Building Bazley's bound for ¹Σ⁺ and ³Σ⁺ in two electrons on charges 1, 1/2 and 1/2 (line, R = 4 bohr)

Two electrons move in the continuum around fixed point charges: X(1), X(2) and X(3) lie on a line in that order, with spacing R, where R = 4. In atomic units Ĥ = h₁ + h₂ + 1/r₁₂, with h = −∇²/2 − 1/r_X(1) − (1/2)/r_X(2) − (1/2)/r_X(3). Energies omit the Coulomb energy among the centres, (1/4)/4 + (1/2)/4 + (1/2)/8 = 0.25. The point group is C∞v, of whose rotations about the z axis only multiples of 45° are used to sort the states. In each of the sectors ¹Σ⁺ (totally symmetric) and ³Σ⁺, the levels are E₀ ≤ E₁ ≤ …, with each multiplet counted once. Which configurations carry the lower bound on E₀?

Bounds are rounded outwards (lower ones down, upper ones up), and M's diagonal is rounded up with a margin. Gaps and percentages come from the printed numbers.

The states of h below −0.101 are counted by the eigenvalues above 1 of its Birman–Schwinger kernel. Expanding that in 1518 Sturmians, with a bound on the rest, shows that eigenvalue number 28 is at most 0.99, so there are only 27: 9×σ + 5×π + 3×δ + φ. Gaussian orbitals |i⟩ approximate those, and 4×σ + 2×π more, marked °, allow for correlation. Bounds on their residuals prove h ≥ Σ eᵢ|i⟩⟨i| − 0.101(1 − P), where P projects on all 35. These are the main ones used below, with their radius about the centre of charge, their mean inverse distance from each kind of centre (which shows where they sit) and their e:

orbital | √⟨r²⟩ | ⟨1/r_X(1)⟩ | ⟨1/r_X(2)⟩ | ⟨1/r_X(3)⟩ | e
1σ | 3.29 | 0.98 | 0.27 | 0.13 | −0.6933
2σ | 3.26 | 0.27 | 0.56 | 0.30 | −0.4609
3σ | 5.21 | 0.20 | 0.30 | 0.49 | −0.3256
1π | 4.68 | 0.27 | 0.25 | 0.15 | −0.2954
4σ | 6.6 | 0.27 | 0.17 | 0.11 | −0.2474
5σ | 7.1 | 0.19 | 0.23 | 0.15 | −0.2050
6σ | 7.4 | 0.19 | 0.19 | 0.21 | −0.1596
10σ° | 6.3 | 0.45 | 0.29 | 0.30 | −0.0890
12σ° | 7.0 | 0.78 | 0.21 | 0.17 | −0.0342

Without repulsion a configuration has its bare energy, the sum of its e. A state with an electron outside P is only known to lie above −0.6933 − 0.101 = −0.7943, a ceiling on every bound from these orbitals. Bazley's projection restores part of the repulsion: by Cauchy–Schwarz, 1/r₁₂ is at least the operator that is (Q r₁₂ Q)⁻¹ on a set Q of configurations and 0 elsewhere, so that replacement lowers every level. A bound is set either by an eigenvalue of the matrix inside Q or by something left outside. Q starts from the lowest configuration. Each later step adds the lowest one outside if that holds the bound down, and otherwise the one that gains most at that step. The first few give a certificate: with their bare energies D on a diagonal and a rounded matrix M ≥ Q r₁₂ Q, completing squares in D + M⁻¹ − x leaves as many negative ones as there are eigenvalues below x. That is done with the exact M⁻¹ and shown rounded, without terms under 0.0005, and rounding M and x can leave it a little below the table's row for the same configurations. The conclusions use each table's last row, and not these short certificates.

¹Σ⁺ has 13·14/2 (σ⊗σ) + 7·8/2 (π⊗π) + 3·4/2 (δ⊗δ) + 1·2/2 (φ⊗φ) = 126 configurations. From above, 256 correlated Gaussians give −0.9770, which leaves 0.4096 to recover from bare (1σ)².

added to Q | its bare energy | bound set by | E₀ ≥ | recovered
(1σ)² | −0.6933 − 0.6933 = −1.3866 | 1σ 2σ | −1.1542 | 56.7%
1σ 2σ | −0.6933 − 0.4609 = −1.1542 | 1σ 3σ | −1.0189 | 89.8%
1σ 3σ | −0.6933 − 0.3256 = −1.0189 | Q's matrix | −0.9901 | 96.8%
1σ 12σ° | −0.6933 − 0.0342 = −0.7275 | Q's matrix | −0.9891 | 97.0%
1σ 4σ | −0.6933 − 0.2474 = −0.9407 | Q's matrix | −0.9881 | 97.3%
(1π)² | −0.2954 − 0.2954 = −0.5908 | Q's matrix | −0.9873 | 97.5%
(2σ)² | −0.4609 − 0.4609 = −0.9218 | Q's matrix | −0.9865 | 97.7%
all 126 |  | Q's matrix | −0.9817 | 98.9%

For the first four, with x = −0.991:

rows of M | rows of M⁻¹, to four decimals | diagonal of D + M⁻¹ − x
2.28  −0.56  −0.13  −0.39 | 0.4617  0.0624  0.0238  0.0373 | 0.0661
−0.56  4.80  −1.64  −0.05 | 0.0624  0.2351  0.0569  0.0081 | 0.0719
−0.13  −1.64  6.93  −0.07 | 0.0238  0.0569  0.1583  0.0047 | 0.1304
−0.39  −0.05  −0.07  4.95 | 0.0373  0.0081  0.0047  0.2051 | 0.4686

The quadratic form is about 0.469(v₄ + 0.080v₁ + 0.017v₂ + 0.010v₃)² + 0.130(v₃ + 0.180v₁ + 0.436v₂)² + 0.0589(v₁ + 0.875v₂)² + 0.0019v₂². Outside Q nothing is below 1σ 4σ at −0.9407, so E₀ ≥ −0.991, against the table's −0.9891. Ignoring everything outside Q, (1σ)² alone, with its own ⟨r₁₂⟩, would give the false −1.3866 + 1/2.267 ≈ −0.945. Using only M's diagonal would give −0.948, which is 0.0290 above the upper bound.

³Σ⁺ has 13·12/2 (σ⊗σ) + 7·6/2 (π⊗π) + 3·2/2 (δ⊗δ) = 102 configurations. From above, 256 correlated Gaussians give −0.9609, which leaves 0.1933 to recover from bare 1σ 2σ.

added to Q | its bare energy | bound set by | E₀ ≥ | recovered
1σ 2σ | −0.6933 − 0.4609 = −1.1542 | 1σ 3σ | −1.0189 | 70.0%
1σ 3σ | −0.6933 − 0.3256 = −1.0189 | Q's matrix | −0.9669 | 96.9%
2σ 3σ | −0.4609 − 0.3256 = −0.7865 | Q's matrix | −0.9659 | 97.4%
2σ 4σ | −0.4609 − 0.2474 = −0.7083 | Q's matrix | −0.9655 | 97.6%
2σ 10σ° | −0.4609 − 0.0890 = −0.5499 | Q's matrix | −0.9652 | 97.8%
2σ 6σ | −0.4609 − 0.1596 = −0.6205 | Q's matrix | −0.9649 | 97.9%
2σ 5σ | −0.4609 − 0.2050 = −0.6659 | Q's matrix | −0.9647 | 98.0%
all 102 |  | Q's matrix | −0.9628 | 99.0%

For the first three, with x = −0.967:

rows of M | rows of M⁻¹, to four decimals | diagonal of D + M⁻¹ − x
5.18  −1.42  0.53 | 0.2055  0.0399  −0.0151 | 0.0183
−1.42  7.08  −0.60 | 0.0399  0.1503  0.0123 | 0.0984
0.53  −0.60  5.62 | −0.0151  0.0123  0.1807 | 0.3612

The quadratic form is about 0.361(v₃ − 0.042v₁ + 0.034v₂)² + 0.0980(v₂ + 0.413v₁)² + 0.0010v₁². Outside Q nothing is below 1σ 4σ at −0.9407, so E₀ ≥ −0.967, against the table's −0.9659.

Taking out of the full Q every configuration with an orbital of one symmetry lowers the bounds by:

orbitals | ¹Σ⁺ | ³Σ⁺
σ | 0.4049 (to bare (1σ)²) | 0.1914 (to bare 1σ 2σ)
π | 0.0027 | 0.0005
δ | under 0.0001 | under 0.0001
φ | under 0.0001 | unused

The full bounds took 20 s. In the vector that attains each (uncertified), the slack comes from the projected repulsion and from replacing h by e. Those two parts reach from the unrounded bound up to that vector's own true energy, and so need not add up to the gap to the Gaussians' upper bound. That gap is also given relative to the ionization energy (the ion's ground energy, from a separate trial function, less this level's upper bound: −0.693 + 0.977 = 0.284 for ¹Σ⁺, −0.693 + 0.960 = 0.267 for ³Σ⁺).

sector | leading weights | true − projected repulsion | ⟨h₁ + h₂⟩ − bare | gap
¹Σ⁺ | 1σ 2σ 0.573, (1σ)² 0.325, 1σ 3σ 0.066 | 0.2340 − 0.2295 = 0.0045 | 0.0020 | 0.0047 (1.7%)
³Σ⁺ | 1σ 2σ 0.823, 1σ 3σ 0.168, 2σ 3σ 0.0029 | 0.1659 − 0.1653 = 0.0006 | 0.0014 | 0.0019 (0.71%)